He₂³⁺ at a bond length of 2: bounding the mean of (2z² − x² − y²)/2 from both sides by a moment bootstrap

An electron moves around two fixed nuclei on the z axis: A, of charge 2, at z = −1, and B, of charge 2, at z = 1. Its distances are a from A and b from B. E is the ground-state energy. In atomic units, without the constant Coulomb energy between A and B,
  H = −∇²/2 + V, with V = −2/a − 2/b.
Take it as known from a trial state that E ≤ −3.18433. The trial state's other means are not bounds, however. The task is to bound the mean of (2z² − x² − y²)/2 in the exact state, without a basis set.

Use the prolate spheroidal coordinates λ = (a + b)/2 and μ = (a − b)/2, and let p = λ² − μ², so that λ ≥ 1, −1 ≤ μ ≤ 1 and V = −4λ/p. The lowest state is unique and has no nodes, so it is a function of λ and μ that is even in μ. With Δ = ∇²,
  |∇λ|² = (λ² − 1)/p, |∇μ|² = (1 − μ²)/p, ∇λ·∇μ = 0, Δλ = 2λ/p, Δμ = −2μ/p.
The quantity to bound is the mean of O = 1/2 − λ²/2 − μ²/2 + 3λ²μ²/2. In the trial state, which comes from a large variational calculation, this mean is about 0.68 (computed).

Let ψ be the lowest state, ⟨X⟩ the mean of X with weight |ψ|², and g = ∇ ln ψ. For any function f, ⟨f(H − E)⟩ = 0, which after integrating by parts reads
  ⟨f|g|²/2 + f(V − E) − Δf/4⟩ = 0.
For any vector field Y, integrating by parts gives
  ⟨Y·g + div Y/2⟩ = 0,
where div(h∇v) = ∇h·∇v + hΔv. Here Y and ∇f must stay bounded near the charges, have no jumps, and grow at most like a power, so that no boundary term is left. The bootstrap keeps a few of these identities, forgets that they come from a wave function, and allows any probability distribution of the configuration and of g that satisfies them. The bound is the most extreme mean of any allowed distribution. An identity that this distribution already satisfies can't improve it alone. One that it violates may not either, if other distributions tie with it. To prove a bound, add the identities with multipliers, so that f and Y become sums. Completing the square in g gives
  ⟨f(V − E) − Δf/4 + div Y/2 − |Y|²/(2f)⟩ ≤ 0, provided that f ≥ 0.
As f ≥ 0, this stays true with E raised to −3.18433. Call the function in these brackets U. Then if O + U ≥ C everywhere, ⟨O⟩ ≥ C, and if O − U ≤ C everywhere, ⟨O⟩ ≤ C. “Proved” means that this was verified rigorously for all configurations by Bernstein subdivision. Proved bounds are rounded outwards. Limits are for ε → 0⁺, and a vanishing probability can still add to a mean that is large there. The distributions are rounded, so they meet even the kept identities only to within about 3% of their terms.

Each round scans a list of 26 simple identities for single additions, taking each f with its matching Y. It also looks for groups, by adding all the identities up to some degree and, if they gain, dropping the least useful in turn. It sets aside additions that gain too little, are numerically doubtful, or would bring more than 6 new identities or 14 in all. Of the rest it keeps the one with the largest estimate of ln(old gap/new gap)/(n + 1), even if another has a better bound. Here n is the number of identities added, and the gap is to the trial state's mean of O. Any other additions shown are picked afterwards, and only if their bounds are worse and don't nearly tie. The tests on the distributions also come afterwards, and play no part in the choice.

First the lower bound. Start with (1) and (2):
  (1) f = 1: ⟨|g|²⟩/2 − 4⟨λ/p⟩ − E = 0.
  (2) Y = ∇λ: ⟨∇λ·g⟩ + ⟨λ/p⟩ = 0.
No bound is found with these alone, so the search first adds (3) and (4):
  (3) f = λ³: ⟨λ³|g|²⟩/2 + 3⟨λ/p⟩/2 − 3⟨λ³/p⟩ − 4⟨λ⁴/p⟩ − E⟨λ³⟩ = 0.
  (4) Y = λ³∇λ: ⟨λ³∇λ·g⟩ + 5⟨λ⁴/p⟩/2 − 3⟨λ²/p⟩/2 = 0.
With f = 0.14λ³ − 0.1 and Y = (0.2 + 0.2λ³)∇λ, ⟨O⟩ ≥ −0.62 is proved.

Round 1. Some of the candidate identities:
  (5) Y = μ∇μ: ⟨μ∇μ·g⟩ + ⟨1/p⟩/2 − 3⟨μ²/p⟩/2 = 0.
  (6) f = λ: ⟨λ|g|²⟩/2 − ⟨λ/p⟩/2 − 4⟨λ²/p⟩ − E⟨λ⟩ = 0.
  (7) Y = λ∇λ: ⟨λ∇λ·g⟩ + 3⟨λ²/p⟩/2 − ⟨1/p⟩/2 = 0.
  (8) Y = μ²∇λ: ⟨μ²∇λ·g⟩ + ⟨λμ²/p⟩ = 0.
Adding identities to those kept so far would give (computed):
  (5): ⟨O⟩ ≥ 0.02
  (6) and (7): ⟨O⟩ ≥ −0.44
  (8): ⟨O⟩ ≥ −0.25
Keep (5). With f = 0.86 + 0.36λ³ and Y = (2.4 + 0.9λ³)∇λ − 2.4μ∇μ, ⟨O⟩ ≥ 0 is proved.
The allowed distribution with the smallest ⟨O⟩ is about this one (computed), which no wave function has:
  probability 0.56 at λ = 1.49, μ = 0 (in the midplane), with g = −2.62∇λ
  probability 0.44 at λ = 1.105, μ = 0.83 (0.28 from B), with g = −2.69∇λ + 1.48∇μ
  probability 0.2ε³ at λ = 1/ε + 1, μ = 0 (far away, in the midplane), with g = −2.5∇λ

Round 2. Some of the candidate identities, tested on this distribution with E = −3.18433:
  (9) Y = λμ²∇λ: ⟨λμ²∇λ·g⟩ + 3⟨λ²μ²/p⟩/2 − ⟨μ²/p⟩/2 = 0.
    Here the left side is −0.37 + 1.04 − 0.28 ≈ 0.39.
  (7) as above.
    Here the left side is −1.74 + 2.35 − 0.54 ≈ 0.07.
  (6) as above.
    Here the left side is 2.62 − 0.64 − 6.28 + 4.21 ≈ −0.09.
Adding identities to those kept so far would give (computed):
  (9): ⟨O⟩ ≥ 0.30
  (7): ⟨O⟩ ≥ 0.04
  (6) and (7): ⟨O⟩ ≥ 0.04
Keep (9). With f = 1.62 + 0.165λ³ and Y = (3.38 + 0.4λ³ + 1.1λμ²)∇λ − 3μ∇μ, ⟨O⟩ ≥ 0.29 is proved.
The allowed distribution with the smallest ⟨O⟩ is about this one (computed), which no wave function has:
  probability 0.47 at λ = 1.055, μ = 0.7 (0.36 from B), with g = −2.44∇λ + 1.16∇μ
  probability 0.33 at λ = 1.76, μ = 0 (in the midplane), with g = −2.21∇λ
  probability 0.2 at λ = 1.44, μ = 1 (on the axis, 0.44 from B), with g = −2.91∇λ + 1.42∇μ

Round 3. Some of the candidate identities, tested on this distribution with E = −3.18433:
  (8) as above.
    Here the left side is −0.684 + 0.658 ≈ −0.026.
  (10) Y = λμ⁴∇λ: ⟨λμ⁴∇λ·g⟩ + 3⟨λ²μ⁴/p⟩/2 − ⟨μ⁴/p⟩/2 = 0.
    Here the left side is −0.891 + 0.882 − 0.184 ≈ −0.193.
  (11) Y = λμ∇μ: ⟨λμ∇μ·g⟩ + ⟨λ/p⟩/2 − 3⟨λμ²/p⟩/2 = 0.
    Here the left side is 0.330 + 0.626 − 0.987 ≈ −0.031.
Adding identities to those kept so far would give (computed):
  (8): no gain (meaning under about 1% of what is left to gain)
  (10): ⟨O⟩ ≥ 0.45
  (11): ⟨O⟩ ≥ 0.35
Keep (10). With f = 1.81 + 0.12λ³ and Y = (3.46 + 0.28λ³ + 2.4λμ² − 1.2λμ⁴)∇λ − 3μ∇μ, ⟨O⟩ ≥ 0.44 is proved.
The allowed distribution with the smallest ⟨O⟩ is about this one (computed), which no wave function has:
  probability 0.435 at λ = 1.479, μ = 0.79 (0.69 from B), with g = −2.68∇λ + 1.08∇μ
  probability 0.31 at λ = 1.3, μ = 0 (in the midplane), with g = −1.97∇λ
  probability 0.2 at λ = 1, μ = 0.78 (between A and B, 0.22 from B), with g = −2.46∇λ + 1.21∇μ
  probability 0.033 at λ = 2.5, μ = 0 (in the midplane), with g = −2.13∇λ
  probability 0.022 at λ = 1.18, μ = 0.96 (0.22 from B), with g = −2.65∇λ + 1.43∇μ

Round 4. Some of the candidate identities, tested on this distribution with E = −3.18433:
  (6) as above.
    Here the left side is 2.55 − 0.61 − 6.11 + 4.31 ≈ 0.14.
  (7) as above.
    Here the left side is −1.84 + 2.29 − 0.51 ≈ −0.06.
  (11) as above.
    Here the left side is 0.327 + 0.615 − 0.928 ≈ 0.014.
  (12) Y = μ³∇μ: ⟨μ³∇μ·g⟩ + 3⟨μ²/p⟩/2 − 5⟨μ⁴/p⟩/2 = 0.
    Here the left side is 0.175 + 0.791 − 0.843 ≈ 0.123.
  (13) f = λμ²: ⟨λμ²|g|²⟩/2 − ⟨λ/p⟩/2 + ⟨λμ²/p⟩ − 4⟨λ²μ²/p⟩ − E⟨λμ²⟩ = 0.
    Here the left side is 1.31 − 0.61 + 0.62 − 3.00 + 1.74 ≈ 0.06.
  (14) Y = μ⁴∇λ: ⟨μ⁴∇λ·g⟩ + ⟨λμ⁴/p⟩ = 0.
    Here the left side is −0.386 + 0.396 ≈ 0.010.
  (15) f = λμ⁴: ⟨λμ⁴|g|²⟩/2 − 3⟨λμ²/p⟩ + 9⟨λμ⁴/p⟩/2 − 4⟨λ²μ⁴/p⟩ − E⟨λμ⁴⟩ = 0.
    Here the left side is 0.84 − 1.86 + 1.78 − 1.93 + 1.10 ≈ −0.07.
  (16) f = μ⁶: ⟨μ⁶|g|²⟩/2 − 15⟨μ⁴/p⟩/2 + 21⟨μ⁶/p⟩/2 − 4⟨λμ⁶/p⟩ − E⟨μ⁶⟩ = 0.
    Here the left side is 0.39 − 2.53 + 2.30 − 1.03 + 0.53 ≈ −0.34.
  (17) Y = μ⁶∇λ: ⟨μ⁶∇λ·g⟩ + ⟨λμ⁶/p⟩ = 0.
    Here the left side is −0.253 + 0.258 ≈ 0.005.
  (18) f = μ²: ⟨μ²|g|²⟩/2 − ⟨1/p⟩/2 + 3⟨μ²/p⟩/2 − 4⟨λμ²/p⟩ − E⟨μ²⟩ = 0.
    Here the left side is 0.93 − 0.51 + 0.79 − 2.47 + 1.32 ≈ 0.06.
  (8) as above.
    Here the left side is −0.597 + 0.618 ≈ 0.021.
Adding identities to those kept so far would give (computed):
  (6) and (7): ⟨O⟩ ≥ 0.456
  (7): ⟨O⟩ ≥ 0.456
  (11): no gain
  (8) and (18): ⟨O⟩ ≥ 0.474
  (12), (13), (14), (15), (16) and (17): ⟨O⟩ ≥ 0.616
Keep (12), (13), (14), (15), (16) and (17). Leaving one of them out would give, for example (computed):
  (12), (13), (14), (15) and (16) alone: ⟨O⟩ ≥ 0.576
  (12), (13), (14), (15) and (17) alone: ⟨O⟩ ≥ 0.597
With f = 5.271 + 0.0298λ³ − 0.7λμ² − 0.9λμ⁴ + 0.4μ⁶ and Y = (10.895 + 0.03λ³ + 1.36λμ² − 2.7μ⁴ − 3.1λμ⁴ + 2.7μ⁶)∇λ + (4.6μ³ − 12.37μ)∇μ, ⟨O⟩ ≥ 0.613 is proved.

Now the upper bound. Start with (1) and (2).
No bound is found with these alone, so the search first adds (3) and (4).
With f = 0.18λ³ − 0.13 and Y = (0.3 + 0.2λ³)∇λ, ⟨O⟩ ≤ 3.5 is proved.

Round 1. Some of the candidate identities:
  (19) Y = λ²μ∇μ: ⟨λ²μ∇μ·g⟩ + ⟨λ²/p⟩/2 − 3⟨λ²μ²/p⟩/2 = 0.
Adding identities to those kept so far would give (computed):
  (5): ⟨O⟩ ≤ 2.16
  (19): ⟨O⟩ ≤ 1.52
  (6) and (7): ⟨O⟩ ≤ 2.80
Keep (19). With f = 0.59 + 0.173λ³ and Y = (1.5 + 0.3λ³)∇λ − 1.7λ²μ∇μ, ⟨O⟩ ≤ 1.54 is proved.
The allowed distribution with the largest ⟨O⟩ is about this one (computed), which no wave function has:
  probability 0.805 at λ = 1.26, μ = 0.81 (0.45 from B), with g = −2.24∇λ + 2.34∇μ
  probability 0.13 at λ = 2.36, μ = 1 (on the axis, 1.4 from B), with g = −1.9∇λ + 3.31∇μ
  probability 0.065 at λ = 1, μ = 0.86 (between A and B, 0.14 from B), with g = −2.36∇λ + 1.92∇μ

Round 2. Some of the candidate identities, tested on this distribution with E = −3.18433:
  (6) as above.
    Here the left side is 3.30 − 0.70 − 7.12 + 4.41 ≈ −0.11.
  (7) as above.
    Here the left side is −2.02 + 2.67 − 0.57 ≈ 0.08.
  (20) Y = λ²μ²∇λ: ⟨λ²μ²∇λ·g⟩ + 2⟨λ³μ²/p⟩ − ⟨λμ²/p⟩ = 0.
    Here the left side is −2.56 + 3.39 − 0.97 ≈ −0.14.
  (8) as above.
    Here the left side is −0.993 + 0.966 ≈ −0.027.
  (21) f = λ²μ²: ⟨λ²μ²|g|²⟩/2 − ⟨λ²/p⟩/2 + ⟨μ²/p⟩/2 − 4⟨λ³μ²/p⟩ − E⟨λ²μ²⟩ = 0.
    Here the left side is 3.57 − 0.89 + 0.39 − 6.77 + 5.13 ≈ 1.43.
Adding identities to those kept so far would give (computed):
  (6) and (7): no gain
  (8): ⟨O⟩ ≤ 1.50
  (20) and (21): ⟨O⟩ ≤ 0.97
  (7): no gain
Keep (20) and (21). Leaving one of them out would give, for example (computed):
  (20) alone: ⟨O⟩ ≤ 1.48
  (21) alone: ⟨O⟩ ≤ 1.28
With f = 0.135 + 0.056λ³ + 0.56λ²μ² and Y = (0.75 + 0.14λ³ + λ²μ²)∇λ − 1.2λ²μ∇μ, ⟨O⟩ ≤ 0.99 is proved.
The allowed distribution with the largest ⟨O⟩ is about this one (computed), which no wave function has:
  probability 0.822 at λ = 1.259, μ = 0.62 (0.64 from B), with g = −2.79∇λ + 2.01∇μ
  probability 0.11 at λ = 2.25, μ = 1 (on the axis, 1.3 from B), with g = −2.05∇λ + 1.68∇μ
  probability 0.068 at λ = 1.06, μ = 1 (on the axis, 0.060 from B), with g = −2.46∇λ + 1.62∇μ
  probability 0.0087ε³ at λ = 1/ε + 1, μ = 1 (far away, on the axis, on the side of B), with g = −2.5∇λ

Round 3. Some of the candidate identities, tested on this distribution with E = −3.18433:
  (5) as above.
    Here the left side is 0.53 + 0.63 − 1.26 ≈ −0.10.
  (6) as above.
    Here the left side is 3.77 − 0.75 − 7.36 + 4.31 ≈ −0.03.
  (7) as above.
    Here the left side is −2.09 + 2.76 − 0.63 ≈ 0.04.
Adding identities to those kept so far would give (computed):
  (5) and (6): ⟨O⟩ ≤ 0.849
  (7): no gain
Keep (5) and (6). Leaving one of them out would give, for example (computed):
  (6) alone: no gain
  (5) alone: ⟨O⟩ ≤ 0.917
With f = 1.013 − 0.2λ + 0.003λ³ + 0.885λ²μ² and Y = (2.21 + 0.005λ³ + 1.7λ²μ²)∇λ + (−2μ − 0.8λ²μ)∇μ, ⟨O⟩ ≤ 0.855 is proved.
The allowed distribution with the largest ⟨O⟩ is about this one (computed), which no wave function has:
  probability 0.627 at λ = 1.346, μ = 0.55 (0.80 from B), with g = −2.55∇λ + 1.53∇μ
  probability 0.18 at λ = 1.74, μ = 1 (on the axis, 0.74 from B), with g = −2.2∇λ + 1.32∇μ
  probability 0.16 at λ = 1, μ = 0.78 (between A and B, 0.22 from B), with g = −2.4∇λ + 1.61∇μ
  probability 0.033 at λ = 1.08, μ = 1 (on the axis, 0.080 from B), with g = −2.29∇λ + 1.6∇μ
  probability 0.1ε³ at λ = 1/ε + 1, μ = 1 (far away, on the axis, on the side of B), with g = −1.67∇λ

Round 4. Some of the candidate identities, tested on this distribution with E = −3.18433:
  (12) as above.
    Here the left side is 0.20 + 0.99 − 1.19 ≈ 0.00.
  (16) as above.
    Here the left side is 0.61 − 3.57 + 4.10 − 1.90 + 0.85 ≈ 0.09.
  (18) as above.
    Here the left side is 1.08 − 0.56 + 0.99 − 3.15 + 1.59 ≈ −0.05.
  (8) as above.
    Here the left side is −0.732 + 0.786 ≈ 0.054.
  (7) as above.
    Here the left side is −1.93 + 2.49 − 0.56 ≈ 0.00.
  (22) f = μ⁴: ⟨μ⁴|g|²⟩/2 − 3⟨μ²/p⟩ + 5⟨μ⁴/p⟩ − 4⟨λμ⁴/p⟩ − E⟨μ⁴⟩ = 0.
    Here the left side is 0.73 − 1.98 + 2.38 − 2.28 + 1.05 ≈ −0.10.
Adding identities to those kept so far would give (computed):
  (8) and (18): ⟨O⟩ ≤ 0.819
  (7): no gain
  (12), (16) and (22): ⟨O⟩ ≤ 0.724
Keep (12), (16) and (22). Leaving one of them out would give, for example (computed):
  (12) and (16) alone: ⟨O⟩ ≤ 0.843
  (12) and (22) alone: ⟨O⟩ ≤ 0.839
With f = 3.731 − 0.5λ + 0.0022λ³ + 1.228λ²μ² − 1.44μ⁴ + μ⁶ and Y = (7.01 − 0.001λ³ + 2.45λ²μ²)∇λ + (−7.9μ − 1.46λ²μ + 3.1μ³)∇μ, ⟨O⟩ ≤ 0.725 is proved.

Together, 0.613 ≤ ⟨O⟩ ≤ 0.725.